Is there a complete gap above band 1 of a hexagonal lattice with plane group p6mm?

An atom in the infinite continuum has H = −∇² + V with

V = −0.8 [cos x + cos y + cos(x − y)] + 0.5 [cos 2x + cos 2y + cos(2x − 2y)].

The coordinates are the phases bᵢ·r of the cell's reciprocal basis, so ∇² = ∂x² + ∂x∂y + ∂y², with energies in units of ħ²b₁²/2m. Reciprocal vectors G = (h, j) have integer entries, and |G|² = h² + hj + j². Bound Δ = min E₂(k) − max E₁(k), over the whole Brillouin zone of the primitive cell.

Bounds are rounded outwards (lower ones down, upper ones up), and squared distances are rounded up. Percentages and bounds on Δ come from the printed numbers, unless marked “before rounding” or “by slope”.

Term by term V ≥ −(0.8×3 + 0.5×3) = −3.9, and subdividing the cell proves V ≥ v = −1.67. Treated as separate oscillators (uncertified), the wells give no gap above band 1, to the digits shown.

well at (in units of π) | per primitive cell | V | curvatures κ | quanta √(2κ) | lowest level
(0.22, 0.45) | 6 | −1.66 | 0.428, 2.17 | 0.925, 2.08 | −0.16
(2/3, 4/3) | 2 | 0.45 | 0.900, 0.900 | 1.34, 1.34 | 1.79

Symmetry and time reversal leave 1/12 of the zone, a triangle with corners Γ = (0, 0), M = (1/2, 0) and K = (1/3, 1/3), where |k|² ≤ 1/3. Plane waves up to a cutoff give upper bounds. On the rest H(k) ≥ d(G) = (|G| − |k|max)² − 1.67. If every d exceeds 0.2, subtracting Σ V|G⟩⟨G|V/(d − 0.2) over them (Schur) gives a lower matrix, whose levels below 0.2 are lower bounds at every k. Where a coarse search puts the edges, the two matrices give:

G² up to | waves | least d | E₁ at K | E₂ at M
3 | 13 | (√4 − 0.577)² − 1.67 ≈ 0.4 | [−5.777, −0.751] | [−2.883, 0.163]
4 | 19 | (√7 − 0.577)² − 1.67 ≈ 2.6 | [−0.803, −0.772] | [−0.023, 0.007]
13 | 55 | (√16 − 0.577)² − 1.67 ≈ 10.0 | [−0.78561, −0.78549] | [−0.00644, −0.00594]
27 | 97 | (√28 − 0.577)² − 1.67 ≈ 20.6 | [−0.785578, −0.785577] | [−0.006344, −0.006341]

With 97 waves, the symmetry points and corners show that Δ ≤ −0.006 + 0.786 = 0.78:

k | levels for V = 0 | E₁ | E₂
Γ | 0, 1 (×6) | [−0.808, −0.807] | [0.093, 0.094]
M | 1/4 (×2) | [−0.789, −0.788] | [−0.007, −0.006]
K | 1/3 (×3) | [−0.786, −0.785] | [0.023, 0.024]

In between, use that H(k) − |k|² is affine in k. Cut the domain into six cells and freeze the lowest state of each centre. Its energy is at least E₁ and convex in k, so the corners prove E₁ ≤ −0.755, as the worst cell keeps the better bound that the same test gave on a larger cell, from which it was cut:

corners | top Ritz value there | bound kept from a larger cell
Γ, (1/4, 0), (1/6, 1/6) | −0.781, −0.789, −0.780 | –
(1/6, 1/6), (1/3, 1/12), K | −0.777, −0.781, −0.752 | −0.755 on (1/6, 1/6), M, K
(1/4, 0), (1/3, 1/12), (1/6, 1/6) | −0.791, −0.783, −0.789 | –
(1/4, 0), M, (1/3, 1/12) | −0.780, −0.769, −0.788 | –
(1/3, 1/12), (5/12, 1/6), K | −0.773, −0.784, −0.768 | –
(1/3, 1/12), M, (5/12, 1/6) | −0.782, −0.781, −0.779 | –

For E₂, cut the domain afresh, and in each cell add to the lower matrix a large multiple of the projector on the centre's lowest state. That has rank one, so the least eigenvalue μ is still at most E₂. For any point c, μ − |k − c|² is concave in k, so its least value at the corners bounds the whole cell. With rounded entries this gives E₂ ≥ −0.026:

corners | μ there | c | squared distance to c | least difference
Γ, (1/4, 0), (1/6, 1/6) | 0.069, 0.034, 0.020 | (0.13, 0.13) | 0.051, 0.016, 0.005 | 0.015
(1/6, 1/6), (1/3, 1/12), K | 0.017, 0.008, −0.010 | (0.29, 0.27) | 0.039, 0.029, 0.009 | −0.022
(1/4, 0), (1/3, 1/12), (1/6, 1/6) | 0.038, 0.000, 0.033 | (1/3, 1/12) | 0.021, 0, 0.021 | 0.000
(1/4, 0), M, (1/3, 1/12) | 0.024, −0.025, 0.008 | (0.47, 0) | 0.049, 0.001, 0.015 | −0.026
(1/3, 1/12), (5/12, 1/6), K | −0.003, −0.001, 0.006 | (0.33, 0.19) | 0.012, 0.007, 0.022 | −0.016
(1/3, 1/12), M, (5/12, 1/6) | 0.000, −0.009, −0.001 | (0.45, 0.05) | 0.011, 0.003, 0.011 | −0.012

Conversely, E₁ ≥ −0.785578 at K and E₂ ≤ −0.006341 at M, so Δ ≤ 0.779237. The slack is the distance to that, as a share of its size. Now bisect the worst cell repeatedly, each half keeping its parent's bound if that is better. Here the corner values and distances aren't rounded. For comparison, the last column uses only that √(E + 1.67) has slope at most 1 in k, with at least as many cells.

cells | max E₁ ≤ | min E₂ ≥ | Δ ≥ | slack | time | Δ ≥, by slope
1 + 1 | −0.690 | −0.109 | 0.581 | 25% | 10 ms | −0.742
6 + 6 | −0.755 | −0.025 | 0.730 | 6.3% | 73 ms | 0.049
24 + 24 | −0.7829 | −0.0065 | 0.7764 | 0.36% | 0.3 s | 0.449
100 + 24 | −0.78553 | −0.00642 | 0.77911 | 0.016% | 0.7 s | 0.628

So 0.77911 ≤ Δ ≤ 0.779237, and the gap is complete. Before rounding, the cutoff's uncertainty in the two levels behind the upper bound makes up 1.9% of this interval. Discarding the cells whose bounds rule them out puts the maximum within 0.055 of K and the minimum within 0.073 of M, up to symmetry, so the gap is indirect.

The same proof at other depths gives:

V scaled by | max E₁ | min E₂ | Δ
0.25 | [0.099, 0.100] | [0.314, 0.315] | [0.214, 0.216]
0.5 | [−0.178, −0.176] | [0.294, 0.295] | [0.470, 0.473]
0.75 | [−0.475, −0.473] | [0.182, 0.183] | [0.655, 0.658]
1 | [−0.785578, −0.78553] | [−0.00642, −0.006341] | [0.77911, 0.779237]